Which orbitals need the T2′ condition

Example 1: MgSi⁺ at 2.22 Å (doublet), in 6-31G*

MgSi⁺, with its nuclei 2.22 Å apart along z. We keep 5 electrons in 26 localized ROHF/6-31G* orbitals of the doublet, and freeze 20 core electrons. Filled in Hartree–Fock: 1 = σ(Mg–Si), 2 = s(Si). Half filled: 3 = πx(Mg–Si). Empty: 4 = py(Mg), 5 = sp(Mg), 6 = πx*(Mg–Si), 7 = σ*(Mg–Si), 8 = py(Si). Outer (empty, and beyond the valence shells): 9–17 = s, px, py, pz, dxy, dyz, dz², dxz, dx²−y² on Mg; 18–26 = s, px, py, pz, dxy, dyz, dz², dxz, dx²−y² on Si.

H is the Hamiltonian in these orbitals, defined by its integrals rounded to doubles, and E₀ is its lowest doublet energy, in this finite basis and not the continuum. Energies are in millihartree, measured from the Hartree–Fock energy, rounded to −488.16855 hartree. Hartree–Fock means the solution that our iterations reach, which need not be the lowest. Bounds are proved, rounding errors included, and other numbers are only computed. The bounds are rounded outwards, and the windows between them come from the printed numbers, as do percentages. A solve can stop short of its optimum, usually by under 0.1 millihartree, so two solves of the same program can differ slightly.

A lower bound L comes from a semidefinite program that writes H − L as a sum of squares, plus terms that vanish at this electron number and spin. The P, Q and G conditions supply the squares O†O in which O is a sum of terms a_p a_q (P), of terms a†_p a†_q (Q), or of terms a†_p a_q and a constant (G). The T2′ condition supplies (C + u)†(C + u) + (C + v)(C + v)†, whose three-body parts cancel. Here C is a sum of cubic terms a†_p a_q a_r, and u and v are sums of single annihilators. We take the state with S_z = S, and use the terms of T2′ that change S_z by ½. The dual program minimizes the energy over one- and two-electron density matrices that give the vanishing terms a zero mean and no allowed square a negative one. No real state need have these relaxed density matrices. A square's mean is a quadratic form in its coefficients, so each condition says that this form's matrix has no negative eigenvalue. To write it, we normal-order the terms with respect to Hartree–Fock, and count distinct products of spin-orbital operators as orthonormal.

An upper bound comes from a trial state, for which we try two or more choices of orbitals and starting point, suggested by a rough solve with T2′, and keep the most promising. Apart from the bound, we compute the state's second-order perturbation correction, from a random sample of its terms if there are too many to sum.

A selected-CI trial state of about 120,000 determinants in natural orbitals gives E₀ ≤ −103.1, and second-order perturbation theory would lower its energy by less than 0.01. P, Q and G give E₀ ≥ −122.1, so the window between the bounds is 19.0 wide.

The whole T2′ matrix has rows for 26³ = 17576 index triples pqr. It gives E₀ ≥ −104.6, a window of 1.5. To see which orbitals it needs, we now allow only the triples with at least one index in a set A, and let u and v range over all orbitals. Each round tries adding each group of orbitals to A, and keeps the change that gains most per new triple. We stop once we have 94% of the whole matrix's gain or 70% of its triples, or when only one group is left. A group's change in occupation is the sum of |occupation − Hartree–Fock occupation| over its orbitals.
group | orbitals | change in occupation in the trial state | in the relaxed density matrices of P, Q and G
σ(Mg–Si) | 1, 7 | 0.193 | 0.245
s(Si) | 2 | 0.124 | 0.161
πx(Mg–Si) | 3, 6 | 0.040 | 0.479
py(Mg) | 4 | 0.016 | 0.086
sp(Mg) | 5 | 0.045 | 0.053
py(Si) | 8 | 0.058 | 0.460
outer s(Mg) | 9 | 0.003 | 0.003
outer p(Mg) | 10–12 | 0.008 | 0.011
outer d(Mg) | 13–17 | 0.013 | 0.019
outer s(Si) | 18 | 0.004 | 0.004
outer p(Si) | 19–21 | 0.011 | 0.014
outer d(Si) | 22–26 | 0.033 | 0.043

Before trying a change, we find the lowest and the fifth-lowest eigenvalue of the enlarged T2′ matrix at the present relaxed density matrices, in thousandths. A negative eigenvalue is a violation, and any above −0.05 is shown as 0.

Round 1, with A empty.
change | new triples | lowest eigenvalue | fifth
σ(Mg–Si) | 3752 | −26.0 | −11.2
s(Si) | 1951 | −28.3 | −4.8
πx(Mg–Si) | 3752 | −13.0 | −7.2
py(Mg) | 1951 | −2.7 | −0.2
sp(Mg) | 1951 | −0.9 | −0.2
py(Si) | 1951 | −6.3 | −2.8
outer s(Mg) | 1951 | −0.1 | 0
outer p(Mg) | 5409 | −0.3 | −0.2
outer d(Mg) | 8315 | −0.6 | −0.5
outer s(Si) | 1951 | −0.2 | −0.1
outer p(Si) | 5409 | −0.4 | −0.3
outer d(Si) | 8315 | −2.0 | −1.8
Gains (here and below, from the unrounded bounds), largest first: σ(Mg–Si) 4.5, outer d(Si) 3.8, s(Si) 2.1, πx(Mg–Si) 2.1, py(Si) 0.77, outer d(Mg) 0.63, py(Mg) 0.00, sp(Mg) 0.00, outer s(Mg) 0.00, outer p(Mg) 0.00, outer s(Si) 0.00, outer p(Si) 0.00.
We add σ(Mg–Si), which allows 26³ − 24³ = 3752 triples and gives E₀ ≥ −117.7, a window of 14.6.

Round 2, with A = {1, 7}.
change | new triples | lowest eigenvalue | fifth
s(Si) | 1657 | −20.7 | −5.5
πx(Mg–Si) | 3176 | −8.3 | −3.0
py(Mg) | 1657 | −2.6 | −1.4
sp(Mg) | 1657 | −1.4 | −0.7
py(Si) | 1657 | −7.3 | −2.9
outer s(Mg) | 1657 | −0.5 | −0.3
outer p(Mg) | 4563 | −1.5 | −1.0
outer d(Mg) | 6965 | −2.3 | −1.2
outer s(Si) | 1657 | −0.7 | −0.5
outer p(Si) | 4563 | −1.8 | −0.9
outer d(Si) | 6965 | −4.8 | −2.6
Gains, largest first: s(Si) 8.3, outer d(Si) 6.0, πx(Mg–Si) 4.6, py(Si) 4.1, outer d(Mg) 3.0, outer p(Si) 2.1, outer p(Mg) 1.8, py(Mg) 1.4, sp(Mg) 0.89, outer s(Si) 0.63, outer s(Mg) 0.42.
We add s(Si), which allows 26³ − 23³ = 5409 triples and gives E₀ ≥ −109.3, a window of 6.2.

Round 3, with A = {1, 2, 7}.
change | new triples | lowest eigenvalue | fifth
πx(Mg–Si) | 2906 | −5.3 | −2.3
py(Mg) | 1519 | −2.7 | −1.0
sp(Mg) | 1519 | −0.5 | −0.2
py(Si) | 1519 | −4.4 | −2.2
outer s(Mg) | 1519 | −0.3 | −0.1
outer p(Mg) | 4167 | −1.1 | −0.5
outer d(Mg) | 6335 | −1.8 | −0.8
outer s(Si) | 1519 | −0.3 | −0.2
outer p(Si) | 4167 | −0.8 | −0.7
outer d(Si) | 6335 | −4.0 | −2.4
Gains, largest first: outer d(Si) 3.2, πx(Mg–Si) 3.1, py(Si) 2.8, outer d(Mg) 1.9, py(Mg) 1.5, outer p(Mg) 1.3, outer p(Si) 1.3, sp(Mg) 0.41, outer s(Si) 0.29, outer s(Mg) 0.21.
We add py(Si), which allows 26³ − 22³ = 6928 triples and gives E₀ ≥ −106.5, a window of 3.4.

Round 4, with A = {1, 2, 7, 8}.
change | new triples | lowest eigenvalue | fifth
πx(Mg–Si) | 2648 | −2.0 | −0.7
py(Mg) | 1387 | −0.7 | −0.2
sp(Mg) | 1387 | −0.3 | −0.2
outer s(Mg) | 1387 | −0.2 | −0.1
outer p(Mg) | 3789 | −0.6 | −0.3
outer d(Mg) | 5735 | −0.9 | −0.4
outer s(Si) | 1387 | −0.2 | −0.1
outer p(Si) | 3789 | −0.4 | −0.3
outer d(Si) | 5735 | −1.3 | −0.7
Gains, largest first: πx(Mg–Si) 1.3, outer d(Si) 1.2, outer d(Mg) 0.91, outer p(Mg) 0.64, outer p(Si) 0.54, py(Mg) 0.34, sp(Mg) 0.29, outer s(Si) 0.21, outer s(Mg) 0.16.
We add πx(Mg–Si), which allows 26³ − 20³ = 9576 triples and gives E₀ ≥ −105.2, a window of 2.1.

So 54% of the triples gain 16.9 of the possible 17.5, or 97%.

Example 2: MgN⁻ at 3.05 Å (triplet), in 6-31G*

The definitions and methods carry over from above, with every symbol now referring to this example.

MgN⁻, with its nuclei 3.05 Å apart along z. We keep 8 electrons in 26 localized ROHF/6-31G* orbitals of the triplet, and freeze 12 core electrons. Filled in Hartree–Fock: 1 = s(Mg), 2 = s(N), 3 = px(N). Half filled: 4 = pz(N), 5 = py(N). Empty: 6 = py(Mg), 7 = px(Mg), 8 = pz(Mg). Outer (empty, and beyond the valence shells): 9–17 = s, px, py, pz, dxy, dyz, dz², dxz, dx²−y² on Mg; 18–26 = s, px, py, pz, dxy, dyz, dz², dxz, dx²−y² on N.

H is the Hamiltonian in these orbitals, defined by its integrals rounded to doubles, and E₀ is its lowest triplet energy, in this finite basis and not the continuum. Energies are in millihartree, measured from the Hartree–Fock energy, rounded to −253.90406 hartree.

A selected-CI trial state of about 500,000 determinants in localized orbitals gives E₀ ≤ −191.4, and second-order perturbation theory would lower its energy by 0.08. P, Q and G give E₀ ≥ −241.0, so the window between the bounds is 49.6 wide.

The whole T2′ matrix has rows for 26³ = 17576 index triples pqr. It gives E₀ ≥ −195.6, a window of 4.2. To see which orbitals it needs, we now allow only the triples with at least two indices in a set A, and let u and v range over all orbitals. Each round tries adding each group of orbitals to A, and keeps the change that gains most.
group | orbitals | change in occupation in the trial state | in the relaxed density matrices of P, Q and G
s(Mg) | 1 | 0.143 | 0.241
s(N) | 2 | 0.034 | 0.038
px(N) | 3 | 1.027 | 0.847
pz(N) | 4 | 0.774 | 0.294
py(N) | 5 | 0.010 | 0.139
py(Mg) | 6 | 0.056 | 0.221
px(Mg) | 7 | 0.067 | 0.205
pz(Mg) | 8 | 0.211 | 0.132
outer(Mg) | 9–17 | 0.041 | 0.051
outer(N) | 18–26 | 0.067 | 0.083

We start with px(N), where the trial state changes the occupations most. That allows 1³ + 3·1²·25 = 76 triples and gives E₀ ≥ −241.0, a window of 49.6.

Round 1, with A = {3}.
change | new triples | lowest eigenvalue | fifth
s(Mg) | 220 | −13.6 | −1.5
s(N) | 220 | −2.4 | −0.5
pz(N) | 220 | −3.2 | −0.1
py(N) | 220 | −11.8 | −1.2
py(Mg) | 220 | 0 | 0
px(Mg) | 220 | −13.0 | −1.4
pz(Mg) | 220 | −1.0 | 0
outer(Mg) | 5724 | −1.0 | −0.4
outer(N) | 5724 | −7.3 | −1.9
Gains (here and below, from the unrounded bounds), largest first: outer(N) 7.0, s(N) 0.68, pz(N) 0.30, outer(Mg) 0.11, px(Mg) 0.05, s(Mg) 0.03, py(N) 0.02, py(Mg) 0.00, pz(Mg) 0.00.
We add outer(N), which allows 10³ + 3·10²·16 = 5800 triples and gives E₀ ≥ −234.0, a window of 42.6.

Round 2, with A = {3, 18–26}.
change | new triples | lowest eigenvalue | fifth
s(Mg) | 976 | −12.1 | −4.7
s(N) | 976 | −4.7 | −3.7
pz(N) | 976 | −5.7 | −2.5
py(N) | 976 | −15.0 | −7.1
py(Mg) | 976 | −3.1 | −1.1
px(Mg) | 976 | −13.6 | −7.5
pz(Mg) | 976 | −6.9 | −1.6
outer(Mg) | 8640 | −2.7 | −0.8
Gains, largest first: s(N) 7.8, py(N) 5.5, pz(N) 5.1, pz(Mg) 2.4, px(Mg) 2.3, outer(Mg) 2.2, s(Mg) 1.2, py(Mg) 0.78.
We add s(N), which allows 11³ + 3·11²·15 = 6776 triples and gives E₀ ≥ −226.2, a window of 34.8.

Round 3, with A = {2, 3, 18–26}.
change | new triples | lowest eigenvalue | fifth
s(Mg) | 1000 | −10.2 | −4.5
pz(N) | 1000 | −5.4 | −4.1
py(N) | 1000 | −14.6 | −6.9
py(Mg) | 1000 | −4.1 | −1.2
px(Mg) | 1000 | −8.8 | −6.8
pz(Mg) | 1000 | −7.7 | −2.3
outer(Mg) | 8424 | −2.1 | −1.0
Gains, largest first: pz(N) 6.5, py(N) 5.6, pz(Mg) 3.7, outer(Mg) 2.8, px(Mg) 2.0, s(Mg) 1.9, py(Mg) 1.1.
We add pz(N), which allows 12³ + 3·12²·14 = 7776 triples and gives E₀ ≥ −219.7, a window of 28.3.

Round 4, with A = {2–4, 18–26}.
change | new triples | lowest eigenvalue | fifth
s(Mg) | 1012 | −17.3 | −9.5
py(N) | 1012 | −17.1 | −9.8
py(Mg) | 1012 | −8.4 | −4.0
px(Mg) | 1012 | −9.0 | −6.6
pz(Mg) | 1012 | −8.7 | −6.5
outer(Mg) | 8100 | −3.5 | −1.8
Gains, largest first: py(N) 8.8, pz(Mg) 3.8, s(Mg) 3.6, outer(Mg) 3.4, py(Mg) 2.4, px(Mg) 2.1.
We add py(N), which allows 13³ + 3·13²·13 = 8788 triples and gives E₀ ≥ −210.8, a window of 19.4.

Round 5, with A = {2–5, 18–26}.
change | new triples | lowest eigenvalue | fifth
s(Mg) | 1012 | −21.1 | −9.6
py(Mg) | 1012 | −8.8 | −4.3
px(Mg) | 1012 | −8.8 | −5.6
pz(Mg) | 1012 | −9.2 | −5.5
outer(Mg) | 7668 | −4.6 | −2.2
Gains, largest first: s(Mg) 5.6, pz(Mg) 3.9, outer(Mg) 3.7, px(Mg) 2.3, py(Mg) 2.0.
We add s(Mg), which allows 14³ + 3·14²·12 = 9800 triples and gives E₀ ≥ −205.3, a window of 13.9.

Round 6, with A = {1–5, 18–26}.
change | new triples | lowest eigenvalue | fifth
py(Mg) | 1000 | −3.8 | −2.7
px(Mg) | 1000 | −3.9 | −2.5
pz(Mg) | 1000 | −4.3 | −1.6
outer(Mg) | 7128 | −3.1 | −2.3
Gains, largest first: outer(Mg) 4.1, pz(Mg) 3.3, px(Mg) 2.1, py(Mg) 1.9.
We add outer(Mg), which allows 23³ + 3·23²·3 = 16928 triples and gives E₀ ≥ −201.1, a window of 9.7.

So 96% of the triples gain 39.9 of the possible 45.4, or 88%.

Example 3: Si₃⁺ as a straight chain with spacing 2.15 Å (doublet), in 6-31G

The definitions and methods carry over from above, with every symbol now referring to this example.

Si₃⁺, as a straight chain with spacing 2.15 Å. Its nuclei are fixed at these points, in Å:
Si1 0 0 −2.15
Si2 0 0 0
Si3 0 0 2.15
We keep 11 electrons in 24 localized ROHF/6-31G orbitals of the doublet, and freeze 30 core electrons. Filled in Hartree–Fock: 1 = s(Si1), 2 = σ(Si1–Si2), 3 = π(Si1–Si2–Si3), 4 = σ(Si2–Si3), 5 = s(Si3). Half filled: 6 = π′(Si1–Si2–Si3). Empty: 7 = π*(Si1–Si2), 8 = π*′(Si1–Si2), 9 = σ*(Si1–Si2), 10 = π*(Si2–Si3), 11 = π*′(Si2–Si3), 12 = σ*(Si2–Si3). Outer (empty, and beyond the valence shells): 13–16 = s, px, py, pz on Si1; 17–20 = s, px, py, pz on Si2; 21–24 = s, px, py, pz on Si3.

H is the Hamiltonian in these orbitals, defined by its integrals rounded to doubles, and E₀ is its lowest doublet energy, in this finite basis and not the continuum. Energies are in millihartree, measured from the Hartree–Fock energy, rounded to −866.28089 hartree.

A selected-CI trial state of about 1 million determinants in natural orbitals gives E₀ ≤ −160.7, and second-order perturbation theory would lower its energy by 0.55. P, Q and G give E₀ ≥ −246.9, so the window between the bounds is 86.2 wide.

The whole T2′ matrix has rows for 24³ = 13824 index triples pqr. It gives E₀ ≥ −171.7, a window of 11.0. To see which orbitals it needs, we now allow only the triples with at least two indices in a set A, and let u and v range over all orbitals. Each round tries adding each group of orbitals to A, and keeps the change that gains most.
group | orbitals | change in occupation in the trial state | in the relaxed density matrices of P, Q and G
s(Si1) | 1 | 0.379 | 0.319
σ(Si1–Si2) | 2, 9 | 0.252 | 0.212
π(Si1–Si2–Si3) | 3 | 0.229 | 0.454
σ(Si2–Si3) | 4, 12 | 0.252 | 0.212
s(Si3) | 5 | 0.379 | 0.319
π′(Si1–Si2–Si3) | 6 | 0.734 | 0.518
π(Si1–Si2) | 7 | 0.128 | 0.165
π′(Si1–Si2) | 8 | 0.146 | 0.179
π(Si2–Si3) | 10 | 0.128 | 0.165
π′(Si2–Si3) | 11 | 0.146 | 0.179
outer(Si1) | 13–16 | 0.015 | 0.023
outer(Si2) | 17–20 | 0.019 | 0.029
outer(Si3) | 21–24 | 0.015 | 0.023

Round 1, with A empty.
change | new triples | lowest eigenvalue | fifth
s(Si1) | 70 | 0 | 0
σ(Si1–Si2) | 272 | −3.0 | −1.8
π(Si1–Si2–Si3) | 70 | 0 | 0
σ(Si2–Si3) | 272 | −3.0 | −1.8
s(Si3) | 70 | 0 | 0
π′(Si1–Si2–Si3) | 70 | 0 | 0
π(Si1–Si2) | 70 | 0 | 0
π′(Si1–Si2) | 70 | 0 | 0
π(Si2–Si3) | 70 | 0 | 0
π′(Si2–Si3) | 70 | 0 | 0
outer(Si1) | 1024 | −0.1 | 0
outer(Si2) | 1024 | 0 | 0
outer(Si3) | 1024 | −0.1 | 0
Gains (here and below, from the unrounded bounds), largest first: σ(Si1–Si2) 0.05, σ(Si2–Si3) 0.05, s(Si1) 0.00, π(Si1–Si2–Si3) 0.00, s(Si3) 0.00, π′(Si1–Si2–Si3) 0.00, π(Si1–Si2) 0.00, π′(Si1–Si2) 0.00, π(Si2–Si3) 0.00, π′(Si2–Si3) 0.00, outer(Si1) 0.00, outer(Si2) 0.00, outer(Si3) 0.00.
We add σ(Si1–Si2), which allows 2³ + 3·2²·22 = 272 triples and gives E₀ ≥ −246.9, a window of 86.2.

Round 2, with A = {2, 9}.
change | new triples | lowest eigenvalue | fifth
s(Si1) | 322 | −23.0 | −17.8
π(Si1–Si2–Si3) | 322 | −6.3 | −5.5
σ(Si2–Si3) | 752 | −12.0 | −10.7
s(Si3) | 322 | −12.0 | −6.9
π′(Si1–Si2–Si3) | 322 | −6.9 | −5.5
π(Si1–Si2) | 322 | −7.2 | −5.9
π′(Si1–Si2) | 322 | −7.3 | −5.8
π(Si2–Si3) | 322 | −3.1 | −2.2
π′(Si2–Si3) | 322 | −2.9 | −2.1
outer(Si1) | 1888 | −2.8 | −1.6
outer(Si2) | 1888 | −2.8 | −2.0
outer(Si3) | 1888 | −1.3 | −0.7
Gains, largest first: s(Si1) 3.4, σ(Si2–Si3) 3.0, s(Si3) 0.69, π′(Si1–Si2) 0.49, π(Si1–Si2) 0.47, outer(Si2) 0.47, π′(Si1–Si2–Si3) 0.43, outer(Si1) 0.42, π(Si1–Si2–Si3) 0.40, π(Si2–Si3) 0.11, π′(Si2–Si3) 0.11, outer(Si3) 0.07.
We add s(Si1), which allows 3³ + 3·3²·21 = 594 triples and gives E₀ ≥ −243.5, a window of 82.8.

Round 3, with A = {1, 2, 9}.
change | new triples | lowest eigenvalue | fifth
π(Si1–Si2–Si3) | 430 | −16.8 | −7.7
σ(Si2–Si3) | 956 | −17.8 | −14.8
s(Si3) | 430 | −23.5 | −13.8
π′(Si1–Si2–Si3) | 430 | −17.6 | −8.2
π(Si1–Si2) | 430 | −10.1 | −8.0
π′(Si1–Si2) | 430 | −9.9 | −8.2
π(Si2–Si3) | 430 | −10.1 | −5.6
π′(Si2–Si3) | 430 | −9.0 | −5.0
outer(Si1) | 2248 | −4.1 | −2.8
outer(Si2) | 2248 | −3.8 | −2.9
outer(Si3) | 2248 | −1.9 | −1.2
Gains, largest first: σ(Si2–Si3) 6.2, π(Si1–Si2–Si3) 2.4, π′(Si1–Si2–Si3) 2.4, s(Si3) 2.3, outer(Si1) 2.1, π′(Si1–Si2) 2.0, π(Si1–Si2) 1.9, outer(Si2) 1.7, π(Si2–Si3) 0.79, π′(Si2–Si3) 0.78, outer(Si3) 0.44.
We add σ(Si2–Si3), which allows 5³ + 3·5²·19 = 1550 triples and gives E₀ ≥ −237.2, a window of 76.5.

Round 4, with A = {1, 2, 4, 9, 12}.
change | new triples | lowest eigenvalue | fifth
π(Si1–Si2–Si3) | 610 | −14.7 | −10.7
s(Si3) | 610 | −35.5 | −19.4
π′(Si1–Si2–Si3) | 610 | −16.2 | −11.0
π(Si1–Si2) | 610 | −10.3 | −6.9
π′(Si1–Si2) | 610 | −10.2 | −6.7
π(Si2–Si3) | 610 | −13.5 | −8.8
π′(Si2–Si3) | 610 | −12.9 | −8.2
outer(Si1) | 2824 | −4.0 | −2.8
outer(Si2) | 2824 | −4.0 | −3.3
outer(Si3) | 2824 | −3.1 | −2.5
Gains, largest first: s(Si3) 8.5, π′(Si1–Si2–Si3) 5.5, π(Si1–Si2–Si3) 5.4, outer(Si2) 3.9, π′(Si1–Si2) 3.5, π(Si1–Si2) 3.4, outer(Si1) 3.3, π′(Si2–Si3) 3.0, π(Si2–Si3) 2.9, outer(Si3) 2.2.
We add s(Si3), which allows 6³ + 3·6²·18 = 2160 triples and gives E₀ ≥ −228.7, a window of 68.0.

Round 5, with A = {1, 2, 4, 5, 9, 12}.
change | new triples | lowest eigenvalue | fifth
π(Si1–Si2–Si3) | 682 | −15.5 | −10.8
π′(Si1–Si2–Si3) | 682 | −17.1 | −8.6
π(Si1–Si2) | 682 | −9.5 | −7.0
π′(Si1–Si2) | 682 | −9.8 | −7.2
π(Si2–Si3) | 682 | −9.5 | −7.2
π′(Si2–Si3) | 682 | −9.8 | −7.3
outer(Si1) | 3040 | −3.6 | −3.0
outer(Si2) | 3040 | −4.0 | −3.4
outer(Si3) | 3040 | −3.7 | −3.1
Gains, largest first: π′(Si1–Si2–Si3) 7.9, π(Si1–Si2–Si3) 7.7, outer(Si2) 5.2, π′(Si1–Si2) 4.2, π′(Si2–Si3) 4.2, π(Si1–Si2) 4.0, π(Si2–Si3) 4.0, outer(Si1) 3.9, outer(Si3) 3.9.
We add π′(Si1–Si2–Si3), which allows 7³ + 3·7²·17 = 2842 triples and gives E₀ ≥ −220.9, a window of 60.2.

Round 6, with A = {1, 2, 4–6, 9, 12}.
change | new triples | lowest eigenvalue | fifth
π(Si1–Si2–Si3) | 742 | −31.2 | −21.9
π(Si1–Si2) | 742 | −19.5 | −15.0
π′(Si1–Si2) | 742 | −18.3 | −10.9
π(Si2–Si3) | 742 | −19.5 | −15.0
π′(Si2–Si3) | 742 | −18.3 | −11.0
outer(Si1) | 3208 | −4.1 | −3.0
outer(Si2) | 3208 | −5.1 | −3.5
outer(Si3) | 3208 | −4.1 | −3.0
Gains, largest first: π(Si1–Si2–Si3) 21.1, π(Si1–Si2) 9.6, π(Si2–Si3) 9.6, outer(Si2) 6.1, outer(Si1) 4.2, outer(Si3) 4.2, π′(Si1–Si2) 4.1, π′(Si2–Si3) 4.1.
We add π(Si1–Si2–Si3), which allows 8³ + 3·8²·16 = 3584 triples and gives E₀ ≥ −199.7, a window of 39.0.

Round 7, with A = {1–6, 9, 12}.
change | new triples | lowest eigenvalue | fifth
π(Si1–Si2) | 790 | −14.1 | −8.7
π′(Si1–Si2) | 790 | −14.3 | −9.4
π(Si2–Si3) | 790 | −14.1 | −8.7
π′(Si2–Si3) | 790 | −14.2 | −9.4
outer(Si1) | 3328 | −4.1 | −2.4
outer(Si2) | 3328 | −4.7 | −4.0
outer(Si3) | 3328 | −4.1 | −2.5
Gains, largest first: π(Si2–Si3) 5.8, π(Si1–Si2) 5.8, π′(Si1–Si2) 5.6, π′(Si2–Si3) 5.6, outer(Si2) 5.5, outer(Si1) 4.3, outer(Si3) 4.3.
We add π(Si2–Si3), which allows 9³ + 3·9²·15 = 4374 triples and gives E₀ ≥ −193.9, a window of 33.2.

Round 8, with A = {1–6, 9, 10, 12}.
change | new triples | lowest eigenvalue | fifth
π(Si1–Si2) | 826 | −11.8 | −7.4
π′(Si1–Si2) | 826 | −11.2 | −9.3
π′(Si2–Si3) | 826 | −15.0 | −10.2
outer(Si1) | 3400 | −3.8 | −2.4
outer(Si2) | 3400 | −4.4 | −3.6
outer(Si3) | 3400 | −3.4 | −2.4
Gains, largest first: π′(Si2–Si3) 8.3, π′(Si1–Si2) 6.0, outer(Si2) 5.3, π(Si1–Si2) 4.1, outer(Si1) 4.1, outer(Si3) 3.8.
We add π′(Si2–Si3), which allows 10³ + 3·10²·14 = 5200 triples and gives E₀ ≥ −185.6, a window of 24.9.

Round 9, with A = {1–6, 9–12}.
change | new triples | lowest eigenvalue | fifth
π(Si1–Si2) | 850 | −6.7 | −3.9
π′(Si1–Si2) | 850 | −6.0 | −4.6
outer(Si1) | 3424 | −3.5 | −2.2
outer(Si2) | 3424 | −3.8 | −3.2
outer(Si3) | 3424 | −3.6 | −1.9
Gains, largest first: outer(Si2) 5.1, outer(Si1) 3.8, outer(Si3) 3.8, π(Si1–Si2) 3.5, π′(Si1–Si2) 3.5.
We add outer(Si2), which allows 14³ + 3·14²·10 = 8624 triples and gives E₀ ≥ −180.5, a window of 19.8.

Round 10, with A = {1–6, 9–12, 17–20}.
change | new triples | lowest eigenvalue | fifth
π(Si1–Si2) | 826 | −6.0 | −2.5
π′(Si1–Si2) | 826 | −5.2 | −3.1
outer(Si1) | 3040 | −2.5 | −1.8
outer(Si3) | 3040 | −2.8 | −1.3
Gains, largest first: outer(Si3) 3.0, outer(Si1) 2.9, π(Si1–Si2) 2.5, π′(Si1–Si2) 2.5.
We add outer(Si3), which allows 18³ + 3·18²·6 = 11664 triples and gives E₀ ≥ −177.6, a window of 16.9.

So 84% of the triples gain 69.3 of the possible 75.2, or 92%.

Example 4: SiCl at 1.87 Å (doublet), in cc-pVDZ

The definitions and methods carry over from above, with every symbol now referring to this example.

SiCl, with its nuclei 1.87 Å apart along z. We keep 11 electrons in 26 localized ROHF/cc-pVDZ orbitals of the doublet, and freeze 20 core electrons. Filled in Hartree–Fock: 1 = s(Si), 2 = σ(Si–Cl), 3 = sp(Cl), 4 = px(Cl), 5 = py(Cl). Half filled: 6 = px(Si). Empty: 7 = py(Si), 8 = σ*(Si–Cl). Outer (empty, and beyond the valence shells): 9–17 = s, px, py, pz, dxy, dyz, dz², dxz, dx²−y² on Si; 18–26 = s, px, py, pz, dxy, dyz, dz², dxz, dx²−y² on Cl.

H is the Hamiltonian in these orbitals, defined by its integrals rounded to doubles, and E₀ is its lowest doublet energy, in this finite basis and not the continuum. Energies are in millihartree, measured from the Hartree–Fock energy, rounded to −748.39673 hartree.

A selected-CI trial state of about 1 million determinants in localized orbitals gives E₀ ≤ −229.5, and second-order perturbation theory would lower its energy by 1.3. P, Q and G give E₀ ≥ −308.1, so the window between the bounds is 78.6 wide.

The whole T2′ matrix has rows for 26³ = 17576 index triples pqr. It gives E₀ ≥ −234.0, a window of 4.5. To see which orbitals it needs, we now allow only the triples with at least one index in a set A, and let u and v range over all orbitals. Each round tries adding each group of orbitals to A, and keeps the change that gains most per new triple.
group | orbitals | change in occupation in the trial state | in the relaxed density matrices of P, Q and G
s(Si) | 1 | 0.087 | 0.121
σ(Si–Cl) | 2, 8 | 0.061 | 0.092
filled(Cl) | 3–5 | 0.121 | 0.183
px(Si) | 6 | 0.011 | 0.461
py(Si) | 7 | 0.060 | 0.529
outer s | 9, 18 | 0.011 | 0.016
outer p | 10–12, 19–21 | 0.036 | 0.053
outer d | 13–17, 22–26 | 0.116 | 0.167

Round 1, with A empty.
change | new triples | lowest eigenvalue | fifth
s(Si) | 1951 | −23.5 | −5.2
σ(Si–Cl) | 3752 | −16.0 | −10.9
filled(Cl) | 5409 | −29.9 | −22.4
px(Si) | 1951 | −8.7 | −4.7
py(Si) | 1951 | −8.9 | −4.6
outer s | 3752 | −1.0 | −0.8
outer p | 9576 | −3.3 | −2.4
outer d | 13480 | −19.9 | −11.7
Gains (here and below, from the unrounded bounds), largest first: filled(Cl) 35.1, outer d 33.0, σ(Si–Cl) 11.0, outer p 5.7, s(Si) 3.3, px(Si) 1.6, py(Si) 1.5, outer s 0.59.
We add filled(Cl), which allows 26³ − 23³ = 5409 triples and gives E₀ ≥ −273.0, a window of 43.5.

Round 2, with A = {3–5}.
change | new triples | lowest eigenvalue | fifth
s(Si) | 1519 | −21.2 | −8.2
σ(Si–Cl) | 2906 | −15.9 | −8.7
px(Si) | 1519 | −9.2 | −4.5
py(Si) | 1519 | −8.9 | −4.7
outer s | 2906 | −1.9 | −1.0
outer p | 7254 | −5.0 | −3.3
outer d | 9970 | −12.9 | −7.1
Gains, largest first: outer d 23.4, σ(Si–Cl) 22.1, s(Si) 12.7, outer p 9.9, py(Si) 7.0, px(Si) 6.7, outer s 2.7.
We add s(Si), which allows 26³ − 22³ = 6928 triples and gives E₀ ≥ −260.3, a window of 30.8.

Round 3, with A = {1, 3–5}.
change | new triples | lowest eigenvalue | fifth
σ(Si–Cl) | 2648 | −12.0 | −4.7
px(Si) | 1387 | −6.0 | −3.3
py(Si) | 1387 | −5.8 | −3.3
outer s | 2648 | −0.9 | −0.6
outer p | 6552 | −3.8 | −2.7
outer d | 8920 | −10.0 | −5.7
Gains, largest first: σ(Si–Cl) 19.2, outer d 18.7, outer p 8.3, py(Si) 5.7, px(Si) 5.5, outer s 1.8.
We add σ(Si–Cl), which allows 26³ − 20³ = 9576 triples and gives E₀ ≥ −241.1, a window of 11.6.

Round 4, with A = {1–5, 8}.
change | new triples | lowest eigenvalue | fifth
px(Si) | 1141 | −3.9 | −2.9
py(Si) | 1141 | −3.9 | −2.8
outer s | 2168 | −0.3 | −0.2
outer p | 5256 | −1.6 | −1.0
outer d | 7000 | −4.2 | −2.7
Gains, largest first: outer d 5.6, py(Si) 3.5, px(Si) 3.4, outer p 2.6, outer s 0.54.
We add py(Si), which allows 26³ − 19³ = 10717 triples and gives E₀ ≥ −237.6, a window of 8.1.

So 61% of the triples gain 70.5 of the possible 74.1, or 95%.

Example 5: the phosphino radical, in 6-31G*

The definitions and methods carry over from above, with every symbol now referring to this example.

The phosphino radical (H₂P, SMILES [PH2]). Its nuclei are fixed at these points, in Å:
P 0 0 0.114
H2 0 −0.996 −0.858
H3 0 0.996 −0.858
We keep 7 electrons in 17 localized ROHF/6-31G* orbitals of the doublet, and freeze 10 core electrons. Filled in Hartree–Fock: 1 = sp(P), 2 = σ(P–H2), 3 = σ(P–H3). Half filled: 4 = px(P). Empty: 5 = σ*(P–H2), 6 = σ*(P–H3). Outer (empty, and beyond the valence shells): 7–15 = s, px, py, pz, dxy, dyz, dz², dxz, dx²−y² on P; 16 = s on H2; 17 = s on H3.

H is the Hamiltonian in these orbitals, defined by its integrals rounded to doubles, and E₀ is its lowest doublet energy, in this finite basis and not the continuum. Energies are in millihartree, measured from the Hartree–Fock energy, rounded to −341.84375 hartree.

A selected-CI trial state of about 350,000 determinants in natural orbitals gives E₀ ≤ −115.0, and second-order perturbation theory would lower its energy by less than 0.01. P, Q and G give E₀ ≥ −139.7, so the window between the bounds is 24.7 wide.

The whole T2′ matrix has rows for 17³ = 4913 index triples pqr. It gives E₀ ≥ −115.7, a window of 0.7. To see which orbitals it needs, we now allow only the triples with at least one index in a set A, and let u and v range over all orbitals. Each round tries adding each group of orbitals to A, and keeps the change that gains most per new triple. Where two tries are the same up to symmetry, we may solve just one.
group | orbitals | change in occupation in the trial state | in the relaxed density matrices of P, Q and G
sp(P) | 1 | 0.052 | 0.074
σ(P–H2) | 2, 5 | 0.072 | 0.090
σ(P–H3) | 3, 6 | 0.072 | 0.090
px(P) | 4 | 0.008 | 0.005
outer s(P) | 7 | 0.005 | 0.007
outer p(P) | 8–10 | 0.018 | 0.022
outer d(P) | 11–15 | 0.039 | 0.052
outer(H2) | 16 | 0.003 | 0.004
outer(H3) | 17 | 0.003 | 0.004

We also find the excess pair energy: how much lower the relaxed density matrices put the mean of H's double excitations ij → ab, from occupied to empty orbitals, than the trial state does. It counts the excitations whose four indices would contain an allowed triple for the first time. We leave it out where it is negligible for every change, and altogether if the relaxed one-electron density matrix, with either none or all of the triples, is far from the trial state's.

Round 1, with A empty.
change | new triples | lowest eigenvalue | fifth | excess pair energy
sp(P) | 817 | −10.6 | −4.6 | 8.3
σ(P–H2) | 1538 | −12.0 | −8.5 | 11.3
σ(P–H3) | 1538 | −12.0 | −8.5 | 11.3
px(P) | 817 | −6.2 | −3.3 | 4.6
outer s(P) | 817 | −0.5 | −0.3 | 0.5
outer p(P) | 2169 | −1.4 | −0.9 | 2.5
outer d(P) | 3185 | −5.6 | −3.6 | 14.7
outer(H2) | 817 | −1.6 | −0.8 | 0.1
outer(H3) | 817 | −1.6 | −0.8 | 0.1
Gains (here and below, from the unrounded bounds), largest first: outer d(P) 9.5, σ(P–H2) 6.6, σ(P–H3) 6.6, sp(P) 2.8, px(P) 1.8, outer p(P) 1.0, outer(H2) 0.61, outer(H3) 0.61, outer s(P) 0.09.
We add σ(P–H2), which allows 17³ − 15³ = 1538 triples and gives E₀ ≥ −133.1, a window of 18.1.

Round 2, with A = {2, 5}.
change | new triples | lowest eigenvalue | fifth | excess pair energy
sp(P) | 631 | −9.3 | −3.5 | 5.1
σ(P–H3) | 1178 | −10.9 | −7.6 | 6.5
px(P) | 631 | −4.8 | −3.2 | 2.6
outer s(P) | 631 | −0.8 | −0.6 | 0.4
outer p(P) | 1647 | −2.0 | −1.1 | 1.5
outer d(P) | 2375 | −7.1 | −3.6 | 6.9
outer(H2) | 631 | −0.6 | −0.4 | 0.0
outer(H3) | 631 | −1.3 | −0.8 | 0.1
Gains, largest first: outer d(P) 10.9, σ(P–H3) 10.1, sp(P) 7.0, px(P) 5.1, outer p(P) 3.1, outer(H3) 1.1, outer(H2) 0.90, outer s(P) 0.87.
We add sp(P), which allows 17³ − 14³ = 2169 triples and gives E₀ ≥ −126.1, a window of 11.1.

Round 3, with A = {1, 2, 5}.
change | new triples | lowest eigenvalue | fifth | excess pair energy
σ(P–H3) | 1016 | −9.0 | −5.5 | 4.9
px(P) | 547 | −5.0 | −2.7 | 2.0
outer s(P) | 547 | −0.7 | −0.4 | 0.2
outer p(P) | 1413 | −1.5 | −1.0 | 0.8
outer d(P) | 2015 | −3.8 | −2.5 | 3.1
outer(H2) | 547 | −0.3 | −0.2 | 0.0
outer(H3) | 547 | −0.8 | −0.7 | 0.2
Gains, largest first: σ(P–H3) 9.2, outer d(P) 7.1, px(P) 4.9, outer p(P) 2.9, outer(H3) 1.3, outer s(P) 0.92, outer(H2) 0.37.
We add σ(P–H3), which allows 17³ − 12³ = 3185 triples and gives E₀ ≥ −116.9, a window of 1.9.

So 65% of the triples gain 22.8 of the possible 24.0, or 95%.